An acceptor in a spherical valence band under uniaxial strain

The Luttinger parameters are γ₁ = 1 and γ₂ = γ₃ = 0.25. With spin-3/2 matrices J, in effective atomic units, H = 0.8125p² − 0.25(p·J)² − J_z² − 1/r. Enclose E, the lowest level with F_z = L_z + J_z = 1/2 and odd parity, in the 3D continuum.

Bounds are rounded outwards (lower ones down, upper ones up). Gaps and percentages come from the printed numbers.

The bands' inverse masses are 0.5 and 1.5. At p = 0 the states J_z = 3/2, 1/2, −1/2, −3/2 have energies −2.25, −0.25, −0.25 and −2.25, so the lowest edge is E₀ = −2.25. The kinetic energy is ½p·Gp for a 12×12 matrix G, whose symmetric choice has eigenvalues 0 (×4), 1.25 (×6) and 2.25 (×2). The momenta commute, so ½iε_abc J_c can be added to G_ab for free, which makes them 0.5 (×10) and 3.5 (×2).

The kinetic energy is at least 0.25p², and the sector's lowest Coulomb level has n = 2, so E ≥ −1/(2·0.5·2²) − 2.25 ≥ −2.5000. From above, the trial function r e^(−λr) with nℓ, m, spin = 2p, −1, 3/2 has ⟨H⟩ = 0.55λ² − 0.5λ − 2.25, and λ = 0.45 gives E ≤ −2.3636.

To prove E ≥ ε, show that H − ε has no negative eigenvalue. For a share t of the kinetic energy, write H − ε = [t(p² + λ²)/2 − 1/r] + W. The bracket is diagonal in the Sturmians, which are Coulomb functions with the common exponent λ and ⟨1/r⟩ = 1. Its entries are tλn − 1, with n = radial nodes + ℓ + 1, so only the first few are negative. W is a sum of squares ‖Xψ‖². Projecting each Xψ on a few Sturmians can only lower it, and leaves a finite matrix (Bazley–Fox).

Now every square is projected on n ≤ N + 1 and ℓ ≤ max ℓ + 1. The upper bound is Rayleigh–Ritz's on n ≤ N, with its own λ, and both are checked in interval arithmetic.
N | max ℓ | functions | λ | t | lower | upper | gap/binding | seconds, given λ
2 | 1 | 3 | 0.7 | 0.49 | −2.3768 | −2.3645 | 0.10 | 0.1
3 | 2 | 6 | 0.7 | 0.49 | −2.3727 | −2.3655 | 0.060 | 0.1
4 | 3 | 13 | 0.7 | 0.49 | −2.37121 | −2.37007 | 0.0094 | 0.1
6 | 5 | 31 | 0.7 | 0.49 | −2.370820 | −2.370665 | 0.0013 | 0.1
8 | 6 | 53 | 0.7 | 0.49 | −2.370768 | −2.370730 | 3.1e-4 | 0.1
11 | 7 | 102 | 0.7 | 0.49 | −2.3707540 | −2.3707487 | 4.4e-5 | 0.1
15 | 8 | 162 | 0.7 | 0.49 | −2.37075109 | −2.37074996 | 9.4e-6 | 0.2
21 | 9 | 300 | 0.7 | 0.49 | −2.37075047 | −2.370750298 | 1.4e-6 | 0.4
29 | 11 | 524 | 0.7 | 0.49 | −2.370750348 | −2.370750315 | 2.7e-7 | 1
The binding energy obeys 0.120750315 ≤ E₀ − E ≤ 0.120750348, and relative gaps use its lower end. The earlier lower bound falls short of the best upper one by 107% (heaviest mass).

At N = 11 and ε = −2.3707540, W = ½p·(G − 0.49)p + diag(0.000704, 2.000704, 2.000704, 0.000704).

Keeping only the lowest angular momenta, at N = 11 and the same λ, with t searched afresh:
max ℓ | its weight in ψ at N = 29 (uncertified) | lower | upper
1 | 0.9669 | −2.3740 | −2.3659
3 | 0.0321 | −2.37094 | −2.37052
5 | 9.1e-4 | −2.3707598 | −2.3707414

The best Ritz function's moments (uncertified), with the first trial's in brackets, are ⟨1/r⟩ ≈ 0.249 (0.225), ⟨r⟩ ≈ 5.11 (5.56), ⟨p²⟩ ≈ 0.260 (0.203), ⟨J_z⟩ ≈ 1.50 (1.50) and ⟨J_z²⟩ ≈ 2.25 (2.25).

Varying the coefficient of J_z²:
coefficient of J_z² | E₀ | binding at least | at most
0 | 0 | 0.23403 | 0.23404
−0.5 | −1.125 | 0.12442 | 0.12443
−1 | −2.25 | 0.12075 | 0.12076
−2 | −4.5 | 0.11903 | 0.11905
−4 | −9 | 0.11821 | 0.11822

The sector's lowest level of H + gJ_z² is concave in g, and its slope is the mean ⟨J_z²⟩. So the chords between lower bounds at ±g and E ≤ −2.370750315 enclose that mean.
g | lower at g | lower at −g | mean ≥ | ≤
0.3 | −1.697283539 | −3.044950720 | 2.2448 | 2.2474
0.03 | −2.303358888 | −2.438148429 | 2.24638 | 2.24661
0.003 | −2.364010894 | −2.377489868 | 2.246473 | 2.246518